Temple's bound by hand for the lowest Pᵉ level of charges −1, −1, +2 with masses 4, 1, 16

Particles 1, 2 and 3 have charges −1, −1, +2 and masses 4, 1, 16, and move in continuous space. With ħ = 1,
H = p₁²/8 + p₂²/2 + p₃²/32 − 2/r₁ − 2/r₂ + 1/r₁₂,
where r₁ and r₂ are measured from particle 3 and p₃ = −p₁ − p₂.
The Pᵉ sector has L = 1 and even parity. It has no s orbitals, so its continuum starts at E∞ = −1.6, the 2p energy of the pair (1, 3), whose reduced mass is 3.2. Enclose its lowest level E₁ with a single exponential, relative to the binding energy B = E∞ − E₁.

Bounds are rounded outwards (lower ones down, upper ones up). Gaps and the final percentages come from the printed numbers.

Removing the recoil. Particle 3's kinetic energy and a share of particle 1's attraction form a hydrogenic problem, with no s wave in this sector, so p₃²/32 − 0.4/r₁ ≥ −16 × 0.4²/8. That leaves an atom with a fixed centre:
H ≥ H′ = p₁²/8 + p₂²/2 − 1.6/r₁ − 2/r₂ + 1/r₁₂ − 0.32

The next level. Removing the positive term 1/r₁₂ lowers the first levels to −2.1 (2p2p), −1.8222222… (2p3p), −1.725 (2p4p) and −1.68 (2p5p). On 2p2p, 2p3p and 2p4p, r₁₂ has the matrix D ≈ [2.63890, −0.852475, −0.352195; −0.852475, 6.31295, −1.86211; −0.352195, −1.86211, 11.5357], and by Cauchy–Schwarz 1/r₁₂ is at least the operator that is D⁻¹ on them and 0 elsewhere (Bazley's projection). Adding D⁻¹ to their energies gives [−1.6984932, 0.0607250, 0.0220607; 0.0607250, −1.6467141, 0.0301848; 0.0220607, 0.0301848, −1.6327666], with eigenvalues −1.73865, −1.65922 and −1.58010. 2p5p and the higher states stay put, so, rounding down, E₂ ≥ −1.68. With no level in between, (H − E₁)(H + 1.68) ≥ 0, which is Temple's E₁ ≥ ⟨H⟩ − σ²/(−1.68 − ⟨H⟩) for a state with ⟨H⟩ < −1.68 and variance σ².

An uncorrelated function. Take φ = A exp(−3.2r₁ − 0.4r₂), with wⱼ = xⱼ + iyⱼ, A = w₁z₂ − z₁w₂ and θᵢ the angle at particle i:
Hφ/φ = −1.685 − 1.15/r₂ + 1/r₁₂ − 0.08 cos θ₃.
Here ⟨1/r₂⟩ = 0.2, ⟨1/r₁₂⟩ ≈ 0.197070 and ⟨cos θ₃⟩ = 0, so ⟨H⟩ ≈ −1.68500 − 0.23000 + 0.19707 = −1.71793, which rounds up to −1.7179. Also ⟨1/r₁₂²⟩ ≈ 0.0511946, ⟨1/r₂²⟩ = 4/75, ⟨1/(r₂r₁₂)⟩ = 8456/164025, ⟨cos² θ₃⟩ = 0.2 and ⟨cos θ₃/r₁₂⟩ = 448/59049. The covariances of 1/r₂, 1/r₁₂ and cos θ₃ are
[0.0133333, 0.0121391, 0; 0.0121391, 0.0123580, 0.00758692; 0, 0.00758692, 0.200000].
Weighted by the coefficients in Hφ/φ, the diagonal gives 0.0176333 + 0.0123580 + 0.0012800 and the cross terms −0.0291338, so σ² ≈ 0.0021375. Subtracting 0.0021375/0.0379 gives −1.7743 ≤ E₁ ≤ −1.7179.

A correlated function. Take φ = A exp(−3.2r₁ − 0.35r₂ − 0.05r₁₂):
Hφ/φ ≈ −1.666641 − 1.25625/r₂ + 1.125/r₁₂ − 0.04 cos θ₁ − 0.0175 cos θ₂ − 0.07 cos θ₃.
Here ⟨1/r₂⟩ ≈ 0.199634, ⟨1/r₁₂⟩ ≈ 0.197440, ⟨cos θ₁⟩ ≈ 0.107775, ⟨cos θ₂⟩ ≈ 0.985373 and ⟨cos θ₃⟩ ≈ 0.0153965, so ⟨H⟩ ≈ −1.666641 − 0.250790 + 0.222120 − 0.004311 − 0.017244 − 0.001078 = −1.717944, which rounds up to −1.7179. The covariances of 1/r₂, 1/r₁₂, cos θ₁, cos θ₂ and cos θ₃ are
[0.0132073, 0.0121426, 0.00758912, −0.00232030, −3.62547e-5; 0.0121426, 0.0124767, −2.42567e-4, −0.00221776, 0.00758912; 0.00758912, −2.42567e-4, 0.198483, −0.00138610, −0.194356; −0.00232030, −0.00221776, −0.00138610, 0.00106669, −0.00145019; −3.62547e-5, 0.00758912, −0.194356, −0.00145019, 0.200234].
Weighted by the coefficients in Hφ/φ, the diagonal gives 0.0208433 + 0.0157908 + 0.0003176 + 0.0000003 + 0.0009811 and the cross terms −0.0358475, so σ² ≈ 0.002086. Subtracting 0.002086/0.0379 gives −1.7730 ≤ E₁ ≤ −1.7179.

For scale, a separate calculation with 91 Hylleraas terms gives −1.723883 ≤ E₁ ≤ −1.723815, whose upper end gives B ≈ 0.124. These are several choices of exp(−αr₁ − βr₂ + γr₁₂), some tuned on a coarse grid:
choice | α, β, γ | E₁ ≤ | σ² | E₁ ≥ | gap/B
hydrogenic | 3.2, 16/17, 0 | −1.6318 | 0.0497 | none, as ⟨H⟩ > −1.68 | –
tuned for ⟨H⟩ at γ = 0 | 3.2, 0.5, 0 | −1.7227 | 0.002548 | −1.7824 | 0.48
tuned for Temple at γ = 0 | 3.2, 0.4, 0 | −1.7179 | 0.0021375 | −1.7743 | 0.45
tuned for ⟨H⟩ | 3.2, 0.5, 0 | −1.7227 | 0.002548 | −1.7824 | 0.48
tuned for Temple | 3.2, 0.35, −0.05 | −1.7179 | 0.002086 | −1.7730 | 0.44
exact cusps | 3.2, 16/17, 0.4 | −1.689577 | 0.0471 | −6.61 | 40

One more term, ψ = (1 + t f) A exp(−3.2r₁ − 0.35r₂ − 0.05r₁₂), with t chosen for the lower bound:
f | t | E₁ ≤ | σ² | E₁ ≥ | gap/B
r₁₂ | 0.028 | −1.7155 | 0.001893 | −1.7689 | 0.43
r₂² | 0.0038 | −1.7130 | 0.00189 | −1.7703 | 0.46
(r₁₂ − r₂) | 0.023 | −1.7180 | 0.00196 | −1.7696 | 0.42
The table leaves out f = r₁₂², r₁r₂ cos θ₃, (r₁ − r₂)², r₁r₂, r₁ and r₂, each of which removes under 3% of the lower bound's error. For f = r₁₂, in Lehmann's form, E₁ ≥ −1.68 + ‖(H + 1.68)ψ‖²/⟨ψ|H + 1.68|ψ⟩ ≈ −1.68 − (0.003525 + 0.02363t + 0.2506t²)/(0.03794 + 0.3903t + 0.6072t²), which at t = 0.028 is at least −1.7689.

Measured from −1.723815, that function's upper bound is 6.7% of B higher and its lower bound 36% lower, against 300% without repulsion. Bazley's small matrix itself gives E₁ ≥ −1.7387, which is 12% lower, and so beats every Temple bound from these one- and two-term functions.